Two fermions and an impurity in a one-dimensional trap

Two identical fermions A of mass 3 and an atom B of mass 1 move on a continuous line, each in a harmonic trap with ħ = ω = 1. Pairs repel by gδ(x − x′), with g(AB) = 5. E is the lowest level of odd parity of the internal motion, without the centre of mass's ½.

Bounds are rounded outwards (lower ones down, upper ones up). Gaps come from the printed numbers.

In mass-scaled coordinates this is a plane oscillator, where a pair of reduced mass μ makes a δ line of strength γ = g√μ: 5√(3/4) = 4.3301 for AB. Each ordering fills a wedge of angle φ, with cos²φ = (3/2) × (3/4)/3² = 1/8 (69.295°) for AAB and cos²φ = (3/4) × (3/4)/1² = 9/16 (41.410°) for ABA. Free levels are 2, 4, 4, 6, 6, 6, 8, 8, …, and hard cores on all three pairs give 1 + 180°/69.295° in AAB, so 2 ≤ E ≤ 3.598.

In the free state with (0, 1) quanta along and across AA, √π V = 2 × 4.3301 × 7/8 ≈ 7.578, so first order estimates 2 + 7.578/√π = 6.275, beyond even the hard-core value.

Weinstein weakens each line by letting it act on only n Hermite modes. With G their free resolvent, each negative eigenvalue of 1/γ + G(ε) is a level lifted above ε. Take ε = 3.3 and the mode x exp(−x²/2), which leaves 1.8 for the motion across. On one line G = Γ(−0.65)/2Γ(−0.15) = 0.2641. Between lines whose directions differ by θ, √π G = Σⱼ C(2j, j) 4⁻ʲ cos²ʲ⁻¹θ (cos²θ − 2j sin²θ)/(2j + 2 − ε):
AB and the other AB, θ = 180° − 41.410°: −√(9/16) × [−1/1.3 − (5/32)/0.7 − (513/2048)/2.7 − 0.204/4.7 − 0.143/6.7 + …], so the whole series gives G = 0.4961.
On the normalized difference of the AB modes, 1/γ + G = 0.2309 + 0.2641 − 0.4961 ≈ −0.0011. Of one free level under 3.3, none can stay, so E ≥ 3.3. At 3.35, 0.052 lifts zero of one, too few.

Rayleigh–Ritz with polynomials in each wedge's polar coordinates gives upper bounds. Gaps are relative to the shift from 2, about 1.37.
n | trial functions | lower | upper | gap | time
1 | hard cores | 3.30 | 3.60 | 22% | 30 ms
2 | 12 | 3.369 | 3.394 | 1.8% | 30 ms
4 | 40 | 3.37313 | 3.37354 | 0.030% | 40 ms
8 | 84 | 3.373459 | 3.373510 | 0.0037% | 50 ms
16 | 180 | 3.3735010 | 3.3735086 | 0.00055% | 90 ms
32 | 288 | 3.3735073 | 3.3735086 | 9.5×10⁻⁵% | 0.28 s
So 3.3735073 ≤ E ≤ 3.3735086.

The same methods enclose the other low levels of this symmetry.
level | free | bounds (lower at n = 8) | all cores hard
second | 4 | [4.699969, 4.699981] | 1 + 180°/41.410° ≈ 5.347 in ABA
third | 4 | [5.33178, 5.33200] | 3 + 180°/69.295° ≈ 5.598 in AAB
fourth | 6 | [6.081179, 6.081180] | 1 + 360°/69.295° ≈ 6.195 in AAB
fifth | 6 | [6.633287, 6.633338] | 3 + 180°/41.410° ≈ 7.347 in ABA
sixth | 6 | [7.29478, 7.29540] | 5 + 180°/69.295° ≈ 7.598 in AAB

Scaling all couplings:
g(AB) | lower at n = 16 | upper
0.5 | 2.3747749 | 2.3747755
2.5 | 3.1232052 | 3.1232116
10 | 3.4950042 | 3.4950115
50 | 3.5789286 | 3.5789355